Contact forces on a line: energy bounds for ABC with masses 1 : 3 : 1

Particles on a continuous line, at zero total momentum, have H = Σpᵢ²/2mᵢ − Σgᵢⱼ δ(xᵢ − xⱼ), with ħ = 1, masses m_A = 1, m_B = 3 and m_C = 1, and couplings g_AC = −1, g_BC = 4 and g_AB = 1, 2 or 5. Bound the bottom E of the spectrum of ABC, and test its stability.

Bounds given as decimals are rounded outwards (lower ones down, upper ones up), and decimal values of ε down. Percentages come from the printed numbers.

Pairs. If the kinetic energy is shared out as Σaᵢⱼpᵢⱼ², with pᵢⱼ conjugate to xᵢ − xⱼ, each attractive pair contributes at least −g²/4a. With μ the reduced mass, the naive a = 1/(4μ) drops the pairs' overall motion, and Hall and Post's a = (mᵢ + mⱼ)/(2μΣm) does not. Their optimized version also mixes spectators' momenta into each pᵢⱼ (particles are numbered alphabetically). Percentages are gaps to the best upper bound, relative to its size.
For g_AB = 1, the attractive pairs AB and BC get a = (1/3, 1/3) and E ≥ −3/4 − 12 = −51/4 (112%), or a = (8/15, 8/15) and E ≥ −15/32 − 15/2 = −255/32 (33%). With p₁₂ = (p₁ − p₂)/2 − (218/451)p₃ and p₂₃ = (p₂ − p₃)/2 + (17/64)p₁, the shares can be a = (0.62977, 0.66649), rounded down, and E ≥ −6.399 (6.6%).
For g_AB = 2, the attractive pairs AB and BC get a = (1/3, 1/3) and E ≥ −3 − 12 = −15 (125%), or a = (8/15, 8/15) and E ≥ −15/8 − 15/2 = −75/8 (41%). With p₁₂ = (p₁ − p₂)/2 − (33/74)p₃ and p₂₃ = (p₂ − p₃)/2 + (3/10)p₁, the shares can be a = (0.6370, 0.6646), rounded down, and E ≥ −7.589 (14%).
For g_AB = 5, the attractive pairs AB and BC get a = (1/3, 1/3) and E ≥ −75/4 − 12 = −123/4 (122%), or a = (8/15, 8/15) and E ≥ −375/32 − 15/2 = −615/32 (39%). With p₁₂ = (p₁ − p₂)/2 − (17/49)p₃ and p₂₃ = (p₂ − p₃)/2 + (59/148)p₁, the shares can be a = (0.6598, 0.6507), rounded down, and E ≥ −15.62 (13%).

Orderings. Cut space into the orderings of the particles, and split each contact's g into shares y and y′ for the two orderings that meet there. In one ordering, give the particles numbers u that step up by y from left to right. Completing the squares |∂ᵢΨ + 2mᵢuᵢΨ|², with Σmu shifted to 0, absorbs those shares and leaves the energy ε = −2[Σmu² − (Σmu)²/Σm], so E ≥ min ε. One choice is y = g/2. Another is Barta's, 2mᵢuᵢ = −∂ᵢ ln ψ for ψ = exp(−Σκᵢⱼ|xᵢ − xⱼ|) with κ = μg, and then ε is ψ's local energy. Mirror images are counted together.
For g_AB = 1, κ = 3/4 (AB), −1/2 (AC) and 3 (BC).
ordering | ε for y = g/2 | 2mu from ψ | its ε
ABC | −38/5 | −1/4, −9/4, 5/2 | −4
ACB | −38/5 | −1/4, −7/2, 15/4 | −17/2
BAC | −2/5 | −15/4, 5/4, 5/2 | −25/4
Halving is limited by ABC, where u = (0, 1/2, 5/2) and E ≥ −2[7 − 4²/5] = −38/5 (27%). Barta's choice is limited by ACB, and gives E ≥ −17/2 (42%).
For g_AB = 2, κ = 3/2 (AB), −1/2 (AC) and 3 (BC).
ordering | ε for y = g/2 | 2mu from ψ | its ε
ABC | −48/5 | −1, −3/2, 5/2 | −4
ACB | −38/5 | −1, −7/2, 9/2 | −10
BAC | −8/5 | −9/2, 2, 5/2 | −17/2
Halving is limited by ABC, where u = (0, 1, 3) and E ≥ −2[12 − 6²/5] = −48/5 (44%). Barta's choice is limited by ACB, and gives E ≥ −10 (50%).
For g_AB = 5, κ = 15/4 (AB), −1/2 (AC) and 3 (BC).
ordering | ε for y = g/2 | 2mu from ψ | its ε
ABC | −102/5 | −13/4, 3/4, 5/2 | −17/2
ACB | −38/5 | −13/4, −7/2, 27/4 | −19
BAC | −62/5 | −27/4, 17/4, 5/2 | −79/4
Halving is limited by ABC, where u = (0, 5/2, 9/2) and E ≥ −2[39 − 12²/5] = −102/5 (47%). Barta's choice is limited by BAC, and gives E ≥ −79/4 (42%).

Best shares. Maximizing min ε, with y + y′ ≥ g at each contact, is a convex problem, whose solution is rounded here. The last column compares its multipliers with the orderings' probabilities in the best one-term trial state, each rounded so that they add up to 1. For g_AB = 1:
ordering | y | ε | probability
ABC | −0.356, 1.998 | −6.021 | 0.489 / 0.500
ACB | −1.412, 2.002 | −6.025 | 0.481 / 0.499
BAC | 1.356, 0.412 | −6.026 | 0.030 / 0.001
So E ≥ −6.026, and with six decimals in y, E ≥ −6.02295 (0.38%, 0.05 s).
For g_AB = 2:
ordering | y | ε | probability
ABC | 0.35, 1.94 | −6.761 | 0.452 / 0.506
ACB | −1.06, 2.06 | −6.742 | 0.398 / 0.358
BAC | 1.65, 0.06 | −6.778 | 0.150 / 0.136
So E ≥ −6.778, and with six decimals in y, E ≥ −6.756 (1.5%, 0.01 s).
For g_AB = 5:
ordering | y | ε | probability
ABC | 2.24, 1.47 | −14.12 | 0.436 / 0.500
ACB | −0.21, 2.53 | −14.16 | 0.244 / 0.219
BAC | 2.76, −0.79 | −14.05 | 0.320 / 0.281
So E ≥ −14.16, and with six decimals in y, E ≥ −14.11 (1.7%, <0.01 s).

Upper bounds. The state exp(−Σ c × gap between neighbours) is continuous if each rate c depends only on the two groups that the gap separates, and an ordering then has weight Π1/c, as does its mirror image.
For g_AB = 1, ψ has c = 1/4 (A|BC), 15/4 (B|AC) and 5/2 (C|AB), and the weighted mean of its ε gives E ≤ −5.817. Rates (0.0046, 3, 3) give −5.99998, and a sum of six such terms gives −6.00016 (0.4 s).
For g_AB = 2, ψ has c = 1 (A|BC), 9/2 (B|AC) and 5/2 (C|AB), and the weighted mean of its ε gives E ≤ −103/16. Rates (1.1, 4.1, 2.9) give −6.594, and a sum of six such terms gives −6.655 (0.5 s).
For g_AB = 5, ψ has c = 13/4 (A|BC), 27/4 (B|AC) and 5/2 (C|AB), and the weighted mean of its ε gives E ≤ −541/40. Rates (3.6, 6.4, 2.8) give −13.75, and a sum of six such terms gives −13.87 (0.8 s).

Result. The same method bounds the fragments, whose energies are the break-up thresholds. For g_AB = 1, −6.02295 ≤ E ≤ −6.00016. The thresholds obey E(BC) ≥ −6, E(AB) ≥ −3/8 and E(AC) ≥ 0, so ABC is stable by at least 0.00016. For g_AB = 2, −6.756 ≤ E ≤ −6.655. The thresholds obey E(BC) ≥ −6, E(AB) ≥ −3/2 and E(AC) ≥ 0, so ABC is stable by at least 0.65. For g_AB = 5, −14.11 ≤ E ≤ −13.87. The thresholds obey E(AB) ≥ −75/8, E(BC) ≥ −6 and E(AC) ≥ 0, so ABC is stable by at least 4.4.